Stability against breakup of charges (+2, −1, +1, −1) of masses (3, 3, 1.5, 1)

Four point charges move in continuous three-dimensional space, with H = Σ pᵢ²/2mᵢ + Σᵢ<ⱼ qᵢqⱼ/rᵢⱼ and ħ = 1. Particles 1 to 4 have charges +2, −1, +1, −1 and masses 3, 3, 1.5, 1. E is the bottom of the spectrum, at zero total momentum. Labels such as 12 name groups of particles. Is there a bound state, and by how much?

All bounds are rounded outwards (lower ones down, upper ones up). Percentages come from the printed numbers and, except the first trial function's, are rounded down.

By the HVZ theorem the continuum starts at the lowest breakup into two fragments. A trial energy proves binding only against lower bounds on those. A fragment with no attraction counts as 0, and a pair with attraction −g/r and ν = 1/mᵢ + 1/mⱼ has −g²/(2ν). Triples are bounded below by a verified local energy (Barta) or by their pairs. Upper bounds come from Gaussians or from their own breakups. Rounded outwards:
12: g = 2, ν = 2/3, energy −3
14: g = 2, ν = 4/3, energy −1.5
23: g = 1, ν = 1, energy −0.5
34: g = 1, ν = 5/3, energy −0.3
123: [−3.005200, −3.000000], not shown to be below its pair 12
124: [−3.495720, −3.486653], at least 16% below its pair 12
134: [−1.503160, −1.500000], not shown to be below its pair 14
234: [−0.500840, −0.500000], not shown to be below its pair 23

The breakups are:
fragments | their charges | energy
124 + 3 | 0, +1 | [−3.495720, −3.486653]
12 + 34 | +1, 0 | −3.3
123 + 4 | +2, −1 | [−3.005200, −3.000000]
14 + 23 | +1, 0 | −2
134 + 2 | +2, −1 | [−1.503160, −1.500000]
234 + 1 | −1, +2 | [−0.500840, −0.500000]
13 + 24 | +3, −2 | 0
The lowest is 124 + 3.

A first trial function is exp(−Σ aᵢⱼrᵢⱼ²), with a₁₂ = 2.5, a₁₄ = 0.19, a₂₃ = 0.0019, a₃₄ = 6.9×10⁻⁴ and the rest zero. Its kinetic energy is (3/2)Σaν ≈ (3/2)(2.5 × 2/3 + 0.19 × 4/3 + 0.0019 × 1 + 6.9×10⁻⁴ × 5/3) ≈ 2.88. Each ⟨1/r⟩ is √(8/(πΩ)), where Ω is the pair's resistance in a network of conductances aᵢⱼ: Ω₁₂ = 0.3999, Ω₁₃ = 386.7, Ω₁₄ = 5.249, Ω₂₃ = 386.5, Ω₂₄ = 5.647, Ω₃₄ = 389.1. The potential energy is −2 × 2.523 + 2 × 0.08115 − 2 × 0.6965 − 0.08117 + 0.6715 − 0.08090 ≈ −5.77. The total, about −2.89, is 17% short of −3.495720.

Sums of such Gaussians, with every aᵢⱼ locally optimized as a random search adds terms, under a growing cap on their widths, give in ball arithmetic the upper bounds U. Margins are relative, and rounded down.
Gaussians | U | margin below −3.495720 | below −3.486653 (no proof) | seconds
1 | −2.9097 | −16.8% | −16.6% | 0.06
3 | −3.3552 | −4.02% | −3.78% | 0.2
8 | −3.4679 | −0.796% | −0.538% | 0.6
20 | −3.485426 | −0.295% | −0.0352% | 1.6
60 | −3.486638 | −0.260% | −4.31×10⁻⁴% | 3.1
200 | −3.486667 | −0.259% | 4.01×10⁻⁴% | 12

The best U is 1.4×10⁻⁵ below the fragments' own upper bound, but two upper bounds prove nothing. Binding stays unproved until 124 + 3 can be shown to lie above −3.486667. A separate splitting of H into triples gives E ≥ −3.532, so the binding energy is at most 0.0454.

In the last trial state (⟨1/r⟩ is rounded so as to raise the energy, and ⟨r⟩ is uncertified):
pairs | qᵢqⱼ | ⟨1/r⟩ | ⟨r⟩ | ⟨r⟩ of the pair alone
12 | −2 | 2.9276 | 0.518 | 0.500
13 | +2 | 0.0087184 | 147 | –
14 | −2 | 0.98910 | 1.57 | 1.00
23 | −1 | 0.0087185 | 147 | 1.50
24 | +1 | 0.86003 | 1.64 | –
34 | −1 | 0.0087255 | 147 | 2.50